The monomer–dimer gas on the stacked trellis lattice with two types of bond

The infinite stacked trellis lattice has sites A and B in each cell (r₁,r₂,r₃). With a bare letter meaning cell 0, the bonds of type 1 are the translates of A–A(1,0,0), A–A(0,0,1), A–B, A–B(−1,0,0), B–B(1,0,0) and B–B(0,0,1); those of type 2 are the translates of A–B(0,−1,0). Dimers cover bonds, no two sharing a site, with activity 2z on type 1 and z on type 2, where z = 1. Bound the pressure p = lim (ln Z)/N per site.

Bounds are rounded outwards (lower ones down, upper ones up), and the gaps between them come from the printed numbers.

By Heilmann–Lieb the matching polynomial's roots are real, with squares x ≤ 4×12 = 48, as a path continues along bonds of total weight at most 12. So p is the mean of g(x) = ½ ln(1 + x), whose derivatives alternate in sign. By Godsil, ⟨xᵏ⟩ counts closed walks of length 2k on the tree of self-avoiding paths, each outward step weighted by its activity over z.

From any site, the paths of 1, 2, … steps weigh 13, 144, 1548, 16312, 170320, and the closed walks of 2, 4, … steps 13, 13² + 6×2×11 + 12 = 313, 13³ + 2×13×144 + 6×2×11² + 12² + 1548 = 9085, then 289121 and 9720573.
With two rings of 3 bonds per cell, of total weight 16, the mean first departs from that on the tree of all non-reversing paths at k = 3: 9133 − 6×16/2 = 9085.

For k = 0, 1, …, the moments mₖ = ⟨xᵏ⟩ begin 1, 13, 313, 9085, 289121, 9720573, 338970361, 12132040717. The means of (48 − x)xᵏ begin 35, 311, 5939, 146959, 4157235, 127617143.

A Gauss, Radau or Lobatto rule replaces the spectrum by a few weighted nodes with the same moments up to order K, fixing none, one or both ends of x's range as nodes. The others are the roots of a polynomial that is orthogonal under the weight which vanishes at those ends. The rule integrates a Hermite interpolant of g, whose remainder has one sign, so rules with a node at 0 give lower bounds and the others upper bounds.
K = 1: Lobatto gives (35/48) g(0) + (13/48) g(48), so p ≥ 0.527.
   Gauss gives g(13), so p ≤ 1.320.
K = 2: Radau gives (144/313) g(0) + (169/313) g(313/13), so p ≥ 0.869.
   Radau gives 0.8948 g(311/35) + (144/1369) g(48) ≈ 1.025 + 0.205, so p ≤ 1.230.
K = 3: Lobatto gives 0.38988 g(0) + 0.56345 g(5939/311) + 0.046668 g(48) ≈ 0 + 0.845 + 0.091, so p ≥ 0.936.
   Gauss, from the roots of 6x² − 209x + 839, gives 0.6727 g(4.630) + 0.3273 g(30.20) ≈ 0.5812 + 0.5630, so p ≤ 1.145.
K = 4: Radau, from the roots of 2517x² − 114371x + 994706, gives 0.29728 g(0) + 0.48617 g(11.72) + 0.21655 g(33.72) ≈ 0 + 0.618 + 0.384, so p ≥ 1.002.
   Radau, from the roots of 13893x² − 412067x + 1304066, gives 0.6028 g(3.602) + 0.3753 g(26.06) + 0.02185 g(48) ≈ 0.460 + 0.619 + 0.043, so p ≤ 1.122.
K = 5: Lobatto, from the roots of x² − 40.269x + 296.46, gives 0.2664 g(0) + 0.4603 g(9.697) + 0.2628 g(30.57) + 0.01045 g(48) ≈ 0 + 0.545 + 0.454 + 0.020, so p ≥ 1.019.
   Gauss, from the roots of 36963x³ − 2069799x² + 28200329x − 54566045, gives 0.4882 g(2.311) + 0.35909 g(17.806) + 0.1527 g(35.88) ≈ 0.2922 + 0.5268 + 0.2754, so p ≤ 1.095.

Gaps are relative to the last row's midpoint, p ≈ 1.06, and K = 9 is skipped.
K | p ≥ | p ≤ | gap/p
6 | 1.039 | 1.087 | 4.5%
7 | 1.045 | 1.077 | 3.0%
8 | 1.053 | 1.073 | 1.9%
10 | 1.0583 | 1.0672 | 0.84%
These rules and 10 exact moments took 2 s. The Mayer series begins 13/2 − 313/4 + 9085/6 − 289121/8 ≈ −34698, with growing terms. Over a range of z, K = 8 gives:
z | p ≥ | p ≤
1/4 | 0.5859 | 0.5872
1/2 | 0.8062 | 0.8124
1 | 1.053 | 1.073
2 | 1.317 | 1.364
4 | 1.592 | 1.677
10 | 1.963 | 2.112

The covered share of the sites is ρ = ⟨zx/(1 + zx)⟩. Its derivatives in x alternate too, and the rules without the top node are Padé approximants. These are the first few.
ρ ≤ 13z/(1 + 13z) ≤ 0.9286
ρ ≥ 169z/(13 + 313z) ≥ 0.5184
ρ ≤ (78z + 839z²)/(6 + 209z + 839z²) ≤ 0.8701
ρ ≥ (32721z + 699002z²)/(2517 + 114371z + 994706z²) ≥ 0.6582
ρ ≤ (480519z + 15337968z² + 54566045z³)/(36963 + 2069799z + 28200329z² + 54566045z³) ≤ 0.8293
K = 10 gives 0.754 ≤ ρ ≤ 0.786. The Bethe approximation, which ignores rings, gives p ≈ 1.0640, and that is not excluded by the bounds.